Barta's bound for the XY model on a polyhedron of 18 triangles and 6 quadrilaterals

For 17 spins 1/2, H = Σ (−SᵢˣSⱼˣ − SᵢʸSⱼʸ) over 39 bonds: the path 1–2–…–17, 1–4, 1–10, 2–4, 2–7, 2–8, 2–9, 3–6, 4–6, 4–10, 5–10, 6–11, 6–16, 7–16, 8–13, 8–14, 8–15, 9–12, 10–12, 11–16, 12–14, 12–17, 14–16, 14–17. Bound the lowest energy E with total Sᶻ = 1/2, and the step from E to the lowest energy with Sᶻ = 3/2.

Bounds are rounded outwards (lower ones down, upper ones up) unless marked “about”, and the stars' minima are rounded down. Errors and the step's range come from the printed bounds.

Every exchange element is −1/2, though the graph has odd loops, so E ≥ min Hψ/ψ for any ψ > 0 on the 24,310 configurations with 8 spins down. If a counts antiparallel bonds, ψ = 1 has Hψ/ψ = −0.5a. As a is at most 30 and averages 39×2×8×9/(17×16) = 351/17, −15 ≤ E ≤ −10.323.

Take ψ = tᵃ with t = 1.11. Exchanging an antiparallel bond's spins adds −½t^(the change in a) to the diagonal energy. The worst configuration at 11 of the 21 values of a:
a | configurations | down spins of the worst | Hψ/ψ
30 | 1 | {2,4,6,8,10,12,14,16} | −½(6t⁻¹ + 12t⁻³ + 12t⁻⁴) ≥ −11.043
28 | 27 | {1,2,5,6,8,12,14,16} | −½(2t + 7t⁻¹ + 7t⁻² + 4t⁻³ + 6t⁻⁴ + 2t⁻⁵) ≥ −11.136
26 | 363 | {1,3,6,7,8,10,12,14} | −½(t² + 3 + 10t⁻¹ + 9t⁻² + 3t⁻³) ≥ −11.370
24 | 1925 | {2,4,7,8,10,11,12,14} | −½(4t² + 4t + 2 + 8t⁻¹ + 4t⁻² + 2t⁻³) ≥ −11.643
22 | 3513 | {1,3,7,10,11,12,13,15} | −½(2t³ + 6t² + 4t + 6t⁻¹ + 4t⁻²) ≥ −11.610
20 | 3144 | {2,3,7,9,10,11,12,15} | −½(t⁴ + 3t³ + 5t² + 5t + 3 + t⁻¹ + t⁻² + t⁻³) ≥ −11.388
18 | 2065 | {2,3,8…12,15} | −½(2t⁴ + 4t³ + 6t² + 6t) ≥ −11.280
16 | 762 | {3,4,5,6,8,13,14,15} | −½(2t⁵ + 4t⁴ + 4t³ + 6t²) ≥ −11.153
14 | 234 | {1,2,3,4,8,13,14,15} | −½(4t⁵ + 8t⁴ + 2t³) ≥ −10.811
12 | 66 | {2…9} | −½(5t⁶ + t⁵ + t⁴ + 4t³ + t²) ≥ −9.629
9 | 6 | {1…7,10} | −½(3t⁶ + 4t⁴ + 2t²) ≥ −7.074
The other values of a give at least −11.579, so E ≥ −11.643. Raising t worsens the row a = 22, and lowering it a = 24. Numerically, those values of a hold 17% and 15% of the true state's weight.

For comparison, a star of d bonds with Sᶻ = m has its lowest level at −Δ/4 − ½√((d+1)²/4 + (Δ² − 1)m²) if |m| ≤ (d − 1)/2, where Δ = 0 is the zz coupling. Its polarized states, at Δd/4, lie higher. H is half the sum of the stars of 3, 4 and 6 bonds around every site, with the minima −4/4, −½√(2.5² − 1×0.5²) and −½√(3.5² − 1×0.5²), so E ≥ ½(−6×1 − 3×1.225 − 8×1.733) = −11.7695.

The eigenvector certifies −10.78727 ≤ E ≤ −10.78726. Barta's and Rayleigh's bounds, each optimized, with parameters counted after symmetry and errors relative to that upper end:
  tᵃ (1 parameter, 0.1 s): −11.637 (7.9%) and −10.733 (0.50%)
  a factor per bond and site (8 parameters, 0.2 s): −11.396 (5.6%) and −10.745 (0.39%)
  + pairs at distance 2 (18 parameters, 0.5 s): −10.967 (1.7%) and −10.7860 (0.012%)
  + all pairs (20 parameters, 0.2 s): −10.956 (1.6%) and −10.7861 (0.011%)
Rayleigh's best t is about 1.124, and at its unrounded value Barta's bound is about −11.71.

With 7 spins down, such functions give [−10.683, −10.5118]. So by them alone the step lies between −10.683 + 10.7861 = 0.1031 and −10.5118 + 10.956 = 0.4442. That sector's eigenvector certifies [−10.51311, −10.51310], and the two eigenvectors narrow the difference to [0.27415, 0.27417].